Cluster expansion of a lattice gas on the centred square lattice: how to share the energy among clusters

The infinite centred square lattice consists of the integer points (x, y), of type A where x + y is even and B where it is odd, with metric R² = x² + y². Each site has an occupation n = 0 or 1, and H = Σ V nᵢnⱼ + Σ W nᵢnⱼnₖ + Σ Y nᵢnⱼnₖnₗ − Σ μ nᵢ, counting each pair once, with couplings labelled by symmetry class. W acts on every image of the right triangle (0,0), (1,0), (0,1) (2 per site). Y acts on every image of the square (0,0), (1,0), (0,1), (1,1) (1 per site).

class | R² | example | pairs per site
1 | 1 | (0,0) to (1,0), A–B | 2
2 | 2 | (0,0) to (1,1), A–A | 1
2′ | 2 | (1,0) to (0,1), B–B | 1

Bound the ground-state energy per site, E₀, for (V₁, V₂, V₂′, W, Y, μ) = (4, 3, −3, −1, −1, 11), (4, 2, 2, 1, −1, 4) and (5, 5, 4, 1, 1, 15).

With spatial averages θ = ⟨n⟩, P = ⟨nᵢnⱼ⟩, T = ⟨nᵢnⱼnₖ⟩ and U = ⟨nᵢnⱼnₖnₗ⟩, the energy per site is E = 2V₁P₁ + V₂P₂ + V₂′P₂′ + 2WT + YU − (1/2)μθ_A − (1/2)μθ_B. If a cluster's energy ε averages to E over its symmetry images, then E₀ ≥ min ε. Equal shares divide each coefficient by the number of such terms in the cluster. Optimized shares, from a linear program, move weight between terms that are congruent under the lattice's symmetries. Consistent marginals also allow differences of congruent products that are not in H, which average to zero too. Every bound is checked exactly on all states. The clusters need not be nested, and a site's letter also stands for its value.

sites | cluster | terms in θ_A, θ_B, P₁, P₂, P₂′, T, U | states up to symmetry
4 | a (0,0), b (1,0), c (0,1), d (1,1) | 2, 2, 4, 1, 1, 2, 1 | 9
9 | a (0,0), b (1,0), c (2,0), d (0,1), e (1,1), f (2,1), g (0,2), k (1,2), l (2,2) | 5, 4, 12, 4, 4, 8, 4 | 102
10 | a (−1,−1), b (0,−1), c (−1,0), d (0,0), e (1,0), f (0,1), g (1,1), k (2,1), l (1,2), m (2,2) | 4, 6, 12, 3, 7, 10, 3 | 312
13 | a (1,−2), b (0,−1), c (1,−1), d (2,−1), e (−1,0), f (0,0), g (1,0), k (2,0), l (3,0), m (0,1), o (1,1), p (2,1), r (1,2) | 4, 9, 16, 4, 12, 16, 4 | 1236

The 4-site cluster can be checked by hand. The table below lists its states up to symmetry, with their sums of the terms in θ_A, θ_B, P₁, P₂, P₂′, T, U, and their energies.
For (4, 3, −3, −1, −1, 11), equal shares for (θ_A, θ_B, P₁, P₂, P₂′, T, U) are (−11/4, −11/4, 2, 3, −3, −1, −1), which gives ε₁ ≥ −17/2.
For (4, 2, 2, 1, −1, 4), equal shares are (−1, −1, 2, 2, 2, 1, −1), which gives ε₂ ≥ −1.
For (5, 5, 4, 1, 1, 15), equal shares are (−15/4, −15/4, 5/2, 5, 4, 1, 1), which gives ε₃ ≥ −5.

abcd | sums of its terms | 4ε₁ | ε₂ | 4ε₃
0000 | 0, 0, 0, 0, 0, 0, 0 | 0 | 0 | 0
0001 | 1, 0, 0, 0, 0, 0, 0 | −11 | −1 | −15
0010 | 0, 1, 0, 0, 0, 0, 0 | −11 | −1 | −15
0011 | 1, 1, 1, 0, 0, 0, 0 | −14 | 0 | −20
0110 | 0, 2, 0, 0, 1, 0, 0 | −34 | 0 | −14
0111 | 1, 2, 2, 0, 1, 1, 0 | −33 | 4 | −5
1001 | 2, 0, 0, 1, 0, 0, 0 | −10 | 0 | −10
1011 | 2, 1, 2, 1, 0, 0, 0 | −5 | 3 | −5
1111 | 2, 2, 4, 1, 1, 2, 1 | −24 | 9 | 28

For (4, 3, −3, −1, −1, 11), take vacancies on type A and particles on type B. Its moments (θ_A, θ_B, P₁, P₂, P₂′, T, U) are (0, 1, 0, 0, 1, 0, 0), so E₀ ≤ −17/2. The table gives a lowest state of each cluster under equal shares, and its lower bounds. Gaps, in brackets, are relative to the ordering energy (a uniformly random configuration’s energy minus this one’s), −61/16 + 17/2 = 75/16. Consistent marginals gain nothing over optimized shares on these clusters. An entry “same” repeats the bound to its left.

sites | lowest state | equal | optimized
4 | 0110 | −17/2 | same
9 | 111101111 | −257/30 (1.4%) | −17/2
10 | 1110110111 | −539/60 (10%) | −17/2
13 | 1101101011011 | −17/2 | same

So E₀ = −17/2. On 9 sites equal shares pick 111101111, which, averaged over the cluster's symmetries, gives ⟨be⟩ = 0 but ⟨ab⟩ = 1, although these are congruent.

For (4, 2, 2, 1, −1, 4), take particles only at (1,0), with periods (2,0), (0,2) (4-site √2×√2 cell). Its moments are (0, 1/2, 0, 0, 0, 0, 0), so E₀ ≤ −1. Gaps, in brackets, are relative to the ordering energy, 19/16 + 1 = 35/16. Consistent marginals gain nothing over optimized shares on these clusters.

sites | lowest state | equal | optimized
4 | 0001 | −1 | same
9 | 101000101 | −8/5 (27%) | −1
10 | 1000110001 | −29/21 (17%) | −1
13 | 0010100010100 | −13/9 (20%) | −1

So E₀ = −1. On 9 sites equal shares pick 101000101, which gives ⟨e⟩ = 0 but ⟨a⟩ = 1.

For (5, 5, 4, 1, 1, 15), take particles only where y ≡ 0 mod 2 (4-site √2×√2 cell). Its moments are (1/2, 1/2, 1/4, 0, 0, 0, 0), so E₀ ≤ −5. Gaps, in brackets, are relative to the ordering energy, −39/16 + 5 = 41/16. Consistent marginals gain nothing over optimized shares on these clusters.

sites | lowest state | equal | optimized
4 | 0011 | −5 | same
9 | 101101101 | −77/12 (55%) | −5
10 | 1010100011 | −35/6 (33%) | −5
13 | 1000110110001 | −35/6 (33%) | −5

So E₀ = −5.

The linear programs for the two largest clusters took 0.1 s on 10 sites and 0.5 s on 13 sites.